Single positivity conditions for spinless fermions on a graph of seven sites and eight bonds

The c are fermion operators, and n = c†c. There are N particles. Enclose the lowest eigenvalue E₀ of
  H = 4n₁n₂ + 4n₁n₃ + 4n₂n₃ + 4n₃n₄ + 4n₃n₅ + 4n₃n₆ + 4n₄n₅ + 4n₆n₇ + (c†₁c₂ + c†₁c₃ + c†₂c₃ + c†₃c₄ + c†₃c₅ − c†₃c₆ + c†₄c₅ − c†₆c₇ + h.c.); N = 4

Bounds are rounded outwards (lower ones down, upper ones up). Percentages come from the rounded numbers as printed.

H is unchanged by complex conjugation and the site permutations (1 4 2 5) and (1 2). Average the ground state over the group that these generate, and write ≃ between operators that then have equal means. Then H ≃ 4c†₁c₂ + 8c†₁c₃ − 2c†₃c₆ − 2c†₆c₇ + 8n₁n₂ + 16n₁n₃ + 4n₃n₆ + 4n₆n₇. The aim is to write this as a constant plus positive multiples of operators P with ⟨P⟩ ≥ 0. Below, |A|² is A†A. The standard conditions D, Q and G are A†A for A made of cc, c†c† and c†c, while T1 and T2 are A†A + AA† for ccc and c†cc.

With inequalities on single sites and bonds, the operators are
  P₁ = Σn − 4 ≃ −4 + 4n₁ + n₃ + n₆ + n₇ (mean 0)
  P₂ = (1 − n₁)(1 − n₂) = 1 − n₁ − n₂ + n₁n₂ ≃ 1 − 2n₁ + n₁n₂ (Q)
  P₃ = |n₁(1 − n₂) + c†₁c₂|² = n₁ + n₂ − 2n₁n₂ + (c†₁c₂ + h.c.) ≃ 2n₁ + 2c†₁c₂ − 2n₁n₂
  P₄ = n₁n₃ (D)
  P₅ = (1 − n₁)(1 − n₃) = 1 − n₁ − n₃ + n₁n₃ (Q)
  P₆ = |n₁(1 − n₃) + c†₁c₃|² = n₁ + n₃ − 2n₁n₃ + (c†₁c₃ + h.c.) ≃ n₁ + n₃ + 2c†₁c₃ − 2n₁n₃
  P₇ = n₃n₆ (D)
  P₈ = (1 − n₃)(1 − n₆) = 1 − n₃ − n₆ + n₃n₆ (Q)
  P₉ = |n₃(1 − n₆) − c†₃c₆|² = n₃ + n₆ − 2n₃n₆ − (c†₃c₆ + h.c.) ≃ n₃ + n₆ − 2c†₃c₆ − 2n₃n₆
  P₁₀ = (1 − n₆)(1 − n₇) = 1 − n₆ − n₇ + n₆n₇ (Q)
  P₁₁ = |2n₆(1 − n₇) − c†₆c₇|² = 4n₆ + n₇ − 5n₆n₇ − (2c†₆c₇ + h.c.) ≃ 4n₆ + n₇ − 4c†₆c₇ − 5n₆n₇
  P₁₂ = |3n₆(1 − n₇) − c†₆c₇|² = 9n₆ + n₇ − 10n₆n₇ − (3c†₆c₇ + h.c.) ≃ 9n₆ + n₇ − 6c†₆c₇ − 10n₆n₇
Then 25H ≃ 153P₁ + 300P₂ + 50P₃ + 388P₄ + 212P₅ + 100P₆ + 84P₇ + 66P₈ + 25P₉ + 165P₁₀ + 11P₁₁ + P₁₂ − 131, so E₀ ≥ −5.24.

Allowing triangles too, the new operators are
  P₁₃ = |2n₃(1 − n₆) − c†₃c₆|² = 4n₃ + n₆ − 5n₃n₆ − (2c†₃c₆ + h.c.) ≃ 4n₃ + n₆ − 4c†₃c₆ − 5n₃n₆
  P₁₄ = n₆n₇ (D)
  P₁₅ = |n₆(1 − n₇) − c†₆c₇|² = n₆ + n₇ − 2n₆n₇ − (c†₆c₇ + h.c.) ≃ n₆ + n₇ − 2c†₆c₇ − 2n₆n₇
  P₁₆ = |n₆(1 − n₇) − 2c†₆c₇|² = n₆ + 4n₇ − 5n₆n₇ − (2c†₆c₇ + h.c.) ≃ n₆ + 4n₇ − 4c†₆c₇ − 5n₆n₇
  P₁₇ = |c₁ + c₂ + c₃|² = n₁ + n₂ + n₃ + (c†₁c₂ + c†₁c₃ + c†₂c₃ + h.c.) ≃ 2n₁ + n₃ + 2c†₁c₂ + 4c†₁c₃
  P₁₈ = |c₁ + c₂ + 2c₃|² = n₁ + n₂ + 4n₃ + (c†₁c₂ + 2c†₁c₃ + 2c†₂c₃ + h.c.) ≃ 2n₁ + 4n₃ + 2c†₁c₂ + 8c†₁c₃
  P₁₉ = n₁n₂n₃ + (1 − n₁)(1 − n₂)(1 − n₃) = 1 − n₁ − n₂ − n₃ + n₁n₂ + n₁n₃ + n₂n₃ ≃ 1 − 2n₁ − n₃ + n₁n₂ + 2n₁n₃ (T1)
Then 6H ≃ 20P₁ + 4P₂ + 2P₃ + 39P₇ + 28P₁₀ + 3P₁₃ + 9P₁₄ + 4P₁₅ + P₁₆ + 8P₁₇ + 2P₁₈ + 48P₁₉, so E₀ ≥ 0.

Allowing sums of pairs on triangles too, the new operators are
  P₂₀ = |c†₁c†₂ − c†₁c†₃ + c†₂c†₃|² = 3 − 2n₁ − 2n₂ − 2n₃ + n₁n₂ + n₁n₃ + n₂n₃ + (c†₁c₂ + c†₁c₃ + c†₂c₃ − n₁c†₂c₃ − n₂c†₁c₃ − n₃c†₁c₂ + h.c.) ≃ 3 − 4n₁ − 2n₃ + 2c†₁c₂ + 4c†₁c₃ + n₁n₂ + 2n₁n₃ − 4n₁c†₂c₃ − 2n₃c†₁c₂ (Q)
  P₂₁ = |c₂c₁ − c₃c₁ − 2c₃c₂|² = n₁n₂ + n₁n₃ + 4n₂n₃ − (n₁c†₂c₃ − 2n₂c†₁c₃ − 2n₃c†₁c₂ + h.c.) ≃ n₁n₂ + 5n₁n₃ + 2n₁c†₂c₃ + 4n₃c†₁c₂ (D)
  P₂₂ = |2c₂c₁ + c₃c₁ − 2c₃c₂|² = 4n₁n₂ + n₁n₃ + 4n₂n₃ + (2n₁c†₂c₃ + 4n₂c†₁c₃ − 2n₃c†₁c₂ + h.c.) ≃ 4n₁n₂ + 5n₁n₃ + 12n₁c†₂c₃ − 4n₃c†₁c₂ (D)
  P₂₃ = |2c†₁c†₂ − c†₁c†₃ + c†₂c†₃|² = 6 − 5n₁ − 5n₂ − 2n₃ + 4n₁n₂ + n₁n₃ + n₂n₃ + (c†₁c₂ + 2c†₁c₃ + 2c†₂c₃ − 2n₁c†₂c₃ − 2n₂c†₁c₃ − n₃c†₁c₂ + h.c.) ≃ 6 − 10n₁ − 2n₃ + 2c†₁c₂ + 8c†₁c₃ + 4n₁n₂ + 2n₁n₃ − 8n₁c†₂c₃ − 2n₃c†₁c₂ (Q)
Then 98H ≃ 342P₁ + 84P₃ + 615P₇ + 22P₈ + 458P₁₀ + 49P₁₃ + 139P₁₄ + 80P₁₅ + 9P₁₆ + 292P₁₉ + 28P₂₀ + 104P₂₁ + 48P₂₂ + 84P₂₃ + 8, so E₀ ≥ 4/49 ≥ 0.0816.

For an upper bound, fill the orthogonal orbitals (−1, 1, 0, 0, 0, 0, 0), (0, 0, 0, 1, −1, 0, 0), (−1, −1, 1, −1, −1, 2, 1) and (1, 1, −1, 1, 1, 1, 3). Then γᵢⱼ = ⟨c†ᵢcⱼ⟩ is the sum of vᵢvⱼ/|v|² over the orbitals v, so γ₁₁ = γ₂₂ = γ₄₄ = γ₅₅ = 2/3, γ₃₃ = 1/6, γ₆₆ = 7/15, γ₇₇ = 7/10, γ₁₂ = γ₄₅ = −1/3, γ₁₃ = γ₂₃ = γ₃₄ = γ₃₅ = −1/6, γ₃₆ = 2/15, γ₆₇ = 2/5. By Wick's theorem, ⟨nᵢnⱼ⟩ = γᵢᵢγⱼⱼ − γᵢⱼ², so ⟨n₁n₂⟩ = ⟨n₄n₅⟩ = 1/3, ⟨n₁n₃⟩ = ⟨n₂n₃⟩ = ⟨n₃n₄⟩ = ⟨n₃n₅⟩ = 1/12, ⟨n₃n₆⟩ = 3/50, ⟨n₆n₇⟩ = 1/6. This gives 4·(−1/3) + 8·(−1/6) − 2·(2/15) − 2·(2/5) = −56/15 from the hopping and 8·(1/3) + 16·(1/12) + 4·(3/50) + 4·(1/6) = 368/75 from the interaction. So ⟨H⟩ = 88/75 ≤ 1.1734.

Hence 0.0816 ≤ E₀ ≤ 1.1734, a gap of 29% of the energy that the trial state gains by hopping (3.733). Numerically (uncertified) E₀ ≈ 1.0550, so the lower bound has 89% of the slack.